Moment hierarchy for the transverse-field Ising ferromagnet on the triangle-decorated dice lattice, J = (−1, −1, −1), h = 2

Spins 1/2 with Pauli matrices X, Y, Z sit on the infinite dice lattice with an extra site joined to both ends of every bond. Its 2D cell has nine sites (A, B1, B2, C1 to C6), and B1(1,0) is B1 shifted by (1,0) cells. Each cell's 18 bonds form three symmetry classes:
class 1, J₁ = −1: A–B1, A–B1(1,0), A–B1(0,1), A–B2, A–B2(−1,0), A–B2(0,−1) (original bonds, making a connected net)
class 2, J₂ = −1: B1–C1, B1–C3(0,−1), B1–C4, B2–C2, B2–C5, B2–C6(0,1) (making three-arm stars)
class 3, J₃ = −1: A–C1(1,0), A–C2, A–C3, A–C4, A–C5(−1,0), A–C6 (making six-arm stars)
H = Σ J ZᵢZⱼ − h Σ Xᵢ counts each bond once, with h = 2. Bound the ground-state energy per site, e.

Bounds and proved ranges are rounded outwards (lower ends down, upper ends up). Gaps and percentages come from the printed numbers.

Let z₁, z₂, z₃ be the means of ⟨ZZ⟩ over each class and x(A), x(B), x(C) those of ⟨X⟩ over each letter's sites. Then e = −(2/3)z₁ − (2/3)z₂ − (2/3)z₃ − (2/9)x(A) − (4/9)x(B) − (4/3)x(C). Squares give a first bound. Products are symmetrized, so that anticommuting strings cancel, and a string outside H is bounded by ±1.
Call A site 0 and B1, B2, B1(1,0), B1(0,1), B2(−1,0), B2(0,−1), C2, C3, C4, C6, C1(1,0), C5(−1,0) sites 1 to 12, with T₁ = Z₀Z₁+Z₀Z₂+Z₀Z₃+Z₀Z₄+Z₀Z₅+Z₀Z₆, T₂ = Z₀Z₇+Z₀Z₈+Z₀Z₉+Z₀Z₁₀+Z₀Z₁₁+Z₀Z₁₂ and T₃ = X₀. For V = −1.7 + 0.2 T₁ + T₃,
  0 ≤ V² = 2.89 − 0.68 T₁ − 3.4 T₃ + 0.04 T₁² + 0.4 T₁T₃ + T₃².
On average T₁ = 6z₁, T₃ = x(A), T₁² ≤ 36, T₁T₃ = 0 and T₃² = 1, so −4.08 z₁ − 3.4 x(A) ≥ −5.33.
Call B1 site 0 and A, A(−1,0), A(0,−1), C1, C4, C3(0,−1) sites 1 to 6, with T₁ = Z₀Z₁+Z₀Z₂+Z₀Z₃, T₂ = Z₀Z₄+Z₀Z₅+Z₀Z₆ and T₃ = X₀. For V = −1.7 + 0.5 T₁ + T₃,
  0 ≤ V² = 2.89 − 1.7 T₁ − 3.4 T₃ + 0.25 T₁² + T₁T₃ + T₃².
On average T₁ = 3z₁, T₃ = x(B), T₁² ≤ 9, T₁T₃ = 0 and T₃² = 1, so −5.1 z₁ − 3.4 x(B) ≥ −6.14.
Call C1 site 0 and B1, A(−1,0) sites 1 to 2, with T₁ = Z₀Z₁, T₂ = Z₀Z₂ and T₃ = X₀. For V = −1.4 + 0.5 T₁ + 0.5 T₂ + T₃,
  0 ≤ V² = 1.96 − 1.4 T₁ − 1.4 T₂ − 2.8 T₃ + 0.25 T₁² + 0.5 T₁T₂ + T₁T₃ + 0.25 T₂² + T₂T₃ + T₃².
On average T₁ = z₂, T₂ = z₃, T₃ = x(C), T₁² = 1, T₁T₂ = z₁, T₁T₃ = 0, T₂² = 1, T₂T₃ = 0 and T₃² = 1, so 0.5 z₁ − 1.4 z₂ − 1.4 z₃ − 2.8 x(C) ≥ −3.46.
Multiplying by 0.06536, 0.1251 and 10/21 and adding gives e ≥ −2.76411 + R, with the remainder R = −0.00009 z₁ + 0.000002 x(A) − 0.01911 x(B) (rounded away from zero). Since z₁ ≤ 1, x(A) ≥ −1 and x(B) ≤ 1, R ≥ −0.01921. So e ≥ −2.7834.

Any state bounds e from above. These repeat a unit along the given cell vectors, perhaps with commuting or disjoint gates on top, so that interval arithmetic can evaluate them on the infinite lattice.
optimized unit | repeated by | e ≤
nine unentangled spins | (1,0) (0,1) | −2.6588
nine spins with 18 commuting gates exp(−iθSᶻSᶻ), one a bond, in local axes | (1,0) (0,1) | −2.6633
one 16-site, two 4-site and three 1-site clusters | (1,1) (1,−2) | −2.6624
one 16-site and one 11-site cluster joined by five 4-site and one 3-site gate | (1,0) (1,−3) | −2.6635

The matrix ⟨P†Q⟩ over any list of operators is positive semidefinite in every state. A ground state averaged over symmetries keeps its energy, so entries can be equated under translations and 12 point operations, and many vanish or coincide by spin symmetries and time reversal. Optimizing over the remaining entries, or moments, is a semidefinite program, whose dual certificate is verified in interval arithmetic. Lists are centred on A, B1 and C1, with 1 included, and reach is the sum of an operator's sites' distances from the centre, in bonds. For example, with A, B1, C2, B2 as sites 0 to 3, the matrix's real part includes
P \ Q | Z₀ | Z₁ | Z₂ | Z₃ | iY₀
Z₀ | 1 | z₁ | z₃ | z₁ | x(A)
Z₁ | z₁ | 1 | ⟨Z₁Z₂⟩ | ⟨Z₁Z₃⟩ | 0
Z₂ | z₃ | ⟨Z₁Z₂⟩ | 1 | z₂ | 0
Z₃ | z₁ | ⟨Z₁Z₃⟩ | z₂ | 1 | 0
iY₀ | x(A) | 0 | 0 | 0 | 1

rung | operators added (how many at each centre) | moments | e ≥ | relative gap to −2.6635 | seconds
1 | X, Y, Z to reach 1 (39+21+9); H's own bond strings to reach 1 (12+6+2) | 67 | −2.6966 | 1.2% | <0.1
2 | X, Y, Z to reach 2 (93+102+51); H's own bond strings to reach 4 (54+54+26) | 435 | −2.6851 | 0.81% | 0.4
3 | other Pauli strings on bonds to reach 2 (144+72+24) | 1187 | −2.6661 | 0.098% | 2
4 | X, Y, Z to reach 3 (219+192+138); other Pauli strings on bonds to reach 4 (432+432+208) | 4430 | −2.6645 | 0.038% | 35

Starting from rung 3's −2.6661, each group of operators is either dropped or extended by one shell, and the extensions' gains were used to choose rung 4:
operators | e ≥ if dropped | next reach (how many) | moments | e ≥ if extended
X, Y, Z | −2.6703 | 3 (219+192+138) | 1877 | −2.6657
H's own bond strings | −2.6667 | 5 (102+96+62) | 1559 | −2.6659
other Pauli strings on bonds | −2.6851 | 3 (336+312+136) | 2776 | −2.6647
Dropping other Pauli strings on bonds costs most, 0.019 or 731% of that rung's gap. Of the extensions that were run, that of other Pauli strings on bonds gains most, 0.0014 or 54% of that rung's gap.

Rung 4 raises the −2.7834 worked out above to −2.6645, with a separate certificate that isn't printed. So −2.6645 ≤ e ≤ −2.6635. Quantum Monte Carlo on 900 sites at temperature 1/10 gives an uncertified −2.6639 ± 0.0006. Minimizing and maximizing a mean under rung 3 and e ≤ −2.6635 bounds it too.
symmetry-averaged mean | rung 4, uncertified | best trial state | proved range
z₁ | 0.895 | 0.898 | 0.857 to 0.922
z₂ | 0.641 | 0.642 | 0.598 to 0.680
z₃ | 0.669 | 0.670 | not run
x(A) | 0.218 | 0.211 | not run
x(B) | 0.390 | 0.387 | not run
x(C) | 0.729 | 0.728 | 0.693 to 0.766
ZZ on A–C1 (2 steps) | 0.666 | not run | 0.620 to 0.705
ZZ on A–A(1,0) (2 steps) | 0.950 | not run | 0.909 to 0.975
ZZ on A–C3(1,0) (3 steps) | 0.665 | not run | 0.617 to 0.705
ZZ on A–B1(1,1) (3 steps) | 0.894 | not run | not run
ZZ on A–C1(−1,1) (4 steps) | 0.665 | not run | not run

At other values of h, rung 3 and a state with commuting gates, its repeating unit and angles chosen afresh for each row, give these bounds, beside some of the rung's uncertified means:
h | e ≥ | e ≤ | relative gap | x(A) | x(B) | x(C) | ZZ on A–C1
0.5 | −2.0470 | −2.0469 | 0.0049% | 0.04 | 0.08 | 0.24 | 0.97
1 | −2.1823 | −2.1820 | 0.014% | 0.09 | 0.18 | 0.45 | 0.89
1.5 | −2.3931 | −2.3922 | 0.038% | 0.15 | 0.28 | 0.61 | 0.78
2.5 | −2.9898 | −2.9834 | 0.21% | 0.32 | 0.51 | 0.81 | 0.55
3 | −3.3553 | −3.3437 | 0.35% | 0.44 | 0.62 | 0.87 | 0.43
4 | −4.1894 | −4.1642 | 0.61% | 0.70 | 0.82 | 0.95 | 0.20